The head of the 1 ← 0 band of ¹⁰B¹²⁰Sn

For the ⁴Σ⁻ state of ¹⁰B¹²⁰Sn, with electron spin ignored, let ρ = r/(2.186 Å) > 0 be the scaled bond length and z = 1 − 1/ρ. At rotational quantum number J, in cm⁻¹,

H_J = 0.3817(−d²/dρ² + J(J + 1)/ρ²) + V, V = 217400z² − 236000z³ − 231000z⁴ − 416000z⁵ + 5600000z⁶.

The constant B = 0.3817 belongs to the reduced mass 9.2412 u. V was fitted to CCSD(T)/def2-TZVPP energies from 1.92 to 2.66 Å (rms error 3 cm⁻¹ about its unrounded minimum) and made to keep a single well outside that range; the rounded numbers define H_J.

Its eigenvalues are E(v, J), v = 0, 1, …. The R branch has lines R(J) = E(1, J + 1) − E(0, J). Find a J at which they stop rising and turn back, and prove it. All claims are about this model, not about experiment.

Bounds, including derived ones, are rounded outwards (lower ones down, upper ones up). Widths come from the rounded bounds, not all of which are printed.

An uncertified grid solution has rotational constants B₀ = 0.380108 and B₁ = 0.376902. With m = J + 1 the lines are then near 568.52 + 0.75701m − 0.003206m², highest at J ≈ 117.1. The centrifugal term −4Dm³, with D = 0.3817²/217400 = 6.70×10⁻⁷, moves this to 103.4, and the grid's own lines peak at J = 101. A proof needs opposite signs for

R(101) − R(100) = E(1, 102) − E(1, 101) − E(0, 101) + E(0, 100),
R(102) − R(101) = E(1, 103) − E(1, 102) − E(0, 102) + E(0, 101).

Upper bounds alone decide neither. Sharp lower bounds up to v = 1 need a rough one on v = 2. Sturm's theorem gives V ≥ 152800(z + 0.005)² − 14 on z < 1. This Kratzer potential has the exact levels 152800·1.005²·(1 − g/n²) − 14, with g = 152800/0.3817 = 400314.383 and n = v + ½ + √(g + (J + ½)²). Hence E(2, 100) ≥ 4952.1 (n = 643.136116), E(2, 101) ≥ 5025.3 (n = 643.293752), E(2, 102) ≥ 5099.1 (n = 643.452910) and E(2, 103) ≥ 5173.6 (n = 643.613588).

At J = 102, the 2 functions ρ^(731.4 + k) exp(−714ρ), k = 0, 1, have Ritz values θ = 4206.16, 4740.69, rounded up. The residuals (H − θᵢ)φᵢ of the Ritz vectors have the Gram matrix

G ≈ [113.2, −43.87; −43.87, 431.6].

The distances to 5099.1 are d = 892.9, 358.4. Lehmann's lower bounds are the eigenvalues of the matrix form of Temple's formula,

θᵢδᵢⱼ − Gᵢⱼ/√(dᵢdⱼ) ≈ [4206.03, 0.08; 0.08, 4739.48],

namely E(0, 102) ≥ 4206.03 and E(1, 102) ≥ 4739.47.

The table's first two rows take their upper bounds from ρ^731.4 to ρ^732.4, times exp(−714ρ), and each later row adds one power at either end. Widths of enclosures are relative to 2B = 0.7634, the spacing of lines near the band's origin. Bounds that are not printed are kept to 7 decimals. Lehmann's times leave out optimizing the Kratzer potential and the exponents.

lower bounds | width of E(0, 102) | width of E(1, 102) | R(101) − R(100) | R(102) − R(101) | time
Kratzer | 5100% | 13900% | [−146, 146] | [−146, 146] | 300 ms
Lehmann, 2 functions | 17% | 160% | [−1.4, 1.4] | [−1.4, 1.4] | 20 ms
Lehmann, 4 functions | 0.12% | 153% | [−1.2, 1.2] | [−1.2, 1.2] | 20 ms
Lehmann, 6 functions | 0.010% | 0.17% | [0.0002, 0.0031] | [−0.0085, −0.0057] | 20 ms
Lehmann, 8 functions | 2.6×10⁻⁵% | 0.0078% | [0.00156, 0.00168] | [−0.00720, −0.00706] | 30 ms
Lehmann, 10 functions | 1.3×10⁻⁵% | 0.00010% | [0.0016228, 0.0016245] | [−0.0071267, −0.0071249] | 40 ms

Both signs are first decided with 6 functions. The last row gives

J | E(0, J) | E(1, J + 1) | R(J)
100 | [4057.4135117, 4057.4135118] | [4666.4102376, 4666.4102383] | [608.9967258, 608.9967266]
101 | [4131.4134663, 4131.4134664] | [4740.4118158, 4740.4118166] | [608.9983494, 608.9983503]
102 | [4206.0899040, 4206.0899041] | [4815.0811277, 4815.0811285] | [608.9912236, 608.9912245]

So the R branch of ¹⁰B¹²⁰Sn turns back at J = 101, about 40.5 cm⁻¹ above the band's origin. The rigid estimate 117.1 is 16 lines too late, and the corrected one, 103.4, is 2 lines too late.

Gaps and ratios use the printed bounds unless stated. Intermediate decimals and uncertified values are each rounded from full precision.